Quantum energy of a crystal with the diamond structure at T = 1/8

An infinite crystal has lattice vectors (0, 2, 2), (2, 0, 2) and (2, 2, 0), with A of mass 1 at (0, 0, 0), (1, 1, 1). Each pair along a unit vector n has energy ½κ(n·(u − u′))² in its displacements, with κ = 6 at distance √3 and κ = 1 at distance 2√2. With ħ and Boltzmann's constant 1, bound W, the excess of the quantum over the classical mean energy per mode.

Bounds are rounded outwards (lower ones down, upper ones up), and the gaps between them come from the printed numbers.

W is the mean of g = T(y coth y − 1), y = 4√x, over the eigenvalues x = ω² of D, the matrix of force constants. As a sum of 2Tx/(x + ν²) over Matsubara frequencies ν, g(x) has derivatives of alternating sign. Since (a − b)² ≤ 2a² + 2b² for each spring, x is at most twice the highest ω² of one atom with the rest clamped, so x ≤ 24.

Each site has four springs of 6 and twelve springs of 1, so its own block of D has eigenvalues 12, 12, 12 and it adds to tr D² 3×12² + 4×36 + 12×1 = 588.

For k = 0, 1, …, the moments mₖ = ⟨xᵏ⟩ begin 1, 12, 196, 3506, 64959, 1227277, 23507585, 1820821463/4. The means of (24 − x)xᵏ begin 12, 92, 1198, 19185, 331739, 5947063.

A Gauss, Radau or Lobatto rule replaces the spectrum by a few weighted nodes with the same moments up to order K, fixing none, one or both ends of x's range as nodes. The others are the roots of a polynomial that is orthogonal under the weight which vanishes at those ends. The rule integrates a Hermite interpolant of g, whose remainder has one sign, so rules with a node at 0 give lower bounds and the others upper bounds.
K = 1: Lobatto gives (1/2) g(0) + (1/2) g(24), so W ≥ 1.162.
   Gauss gives g(12), so W ≤ 1.608.
K = 2: Radau gives (13/49) g(0) + (36/49) g(49/3), so W ≥ 1.392.
   Radau gives (36/49) g(23/3) + (13/49) g(24) ≈ 0.925301 + 0.616701, so W ≤ 1.543.
K = 3: Lobatto gives (739/3594) g(0) + 0.64355 g(599/46) + (457/3030) g(24) ≈ 0 + 1.0807 + 0.3506, so W ≥ 1.431.
   Gauss, from the roots of 26x² − 577x + 1828, gives 0.4378 g(3.829) + 0.5622 g(18.36) ≈ 0.374 + 1.134, so W ≤ 1.508.
K = 4: Radau, from the roots of 914x² − 23083x + 109982, gives 0.1103 g(0) + 0.3837 g(6.373) + 0.5060 g(18.88) ≈ 0 + 0.436 + 1.036, so W ≥ 1.472.
   Radau, from the roots of 1478x² − 30001x + 82454, gives 0.3941 g(3.278) + 0.5491 g(17.02) + 0.05675 g(24) ≈ 0.308 + 1.064 + 0.132, so W ≤ 1.504.
K = 5: Lobatto, from the roots of 329816x² − 7536358x + 29359097, gives 0.07676 g(0) + 0.3652 g(4.982) + 0.5239 g(17.87) + 0.03415 g(24) ≈ 0 + 0.362 + 1.042 + 0.079, so W ≥ 1.483.
   Gauss, from the roots of 48520x³ − 1673654x² + 15786913x − 31517892, gives 0.3355 g(2.718) + 0.25985 g(12.22) + 0.40465 g(19.55) ≈ 0.235 + 0.422 + 0.844, so W ≤ 1.501.

Gaps are relative to the last row's midpoint, W ≈ 1.50, and some odd K are skipped.
K | W ≥ | W ≤ | gap/W
6 | 1.4910 | 1.4996 | 0.57%
7 | 1.4933 | 1.4987 | 0.36%
8 | 1.4952 | 1.4984 | 0.21%
10 | 1.4966 | 1.4979 | 0.087%
12 | 1.49711 | 1.49767 | 0.037%
These rules and 12 exact moments took 0.6 s. The Wigner–Kirkwood series begins 8 − 6272/45 + 3590144/945 − 177381376/1575 ≈ −108955, with growing terms. Over a range of T, K = 8 gives:
T | W ≥ | W ≤
1/2 | 1.147495 | 1.147515
1/4 | 1.37371 | 1.37455
1/8 | 1.4952 | 1.4984
1/16 | 1.5563 | 1.5609
1/32 | 1.5868 | 1.5921

The derivatives of √x alternate too, so the K = 12 rules put the zero-point energy per mode at 1.6210 ≤ ⟨ω⟩/2 ≤ 1.6227.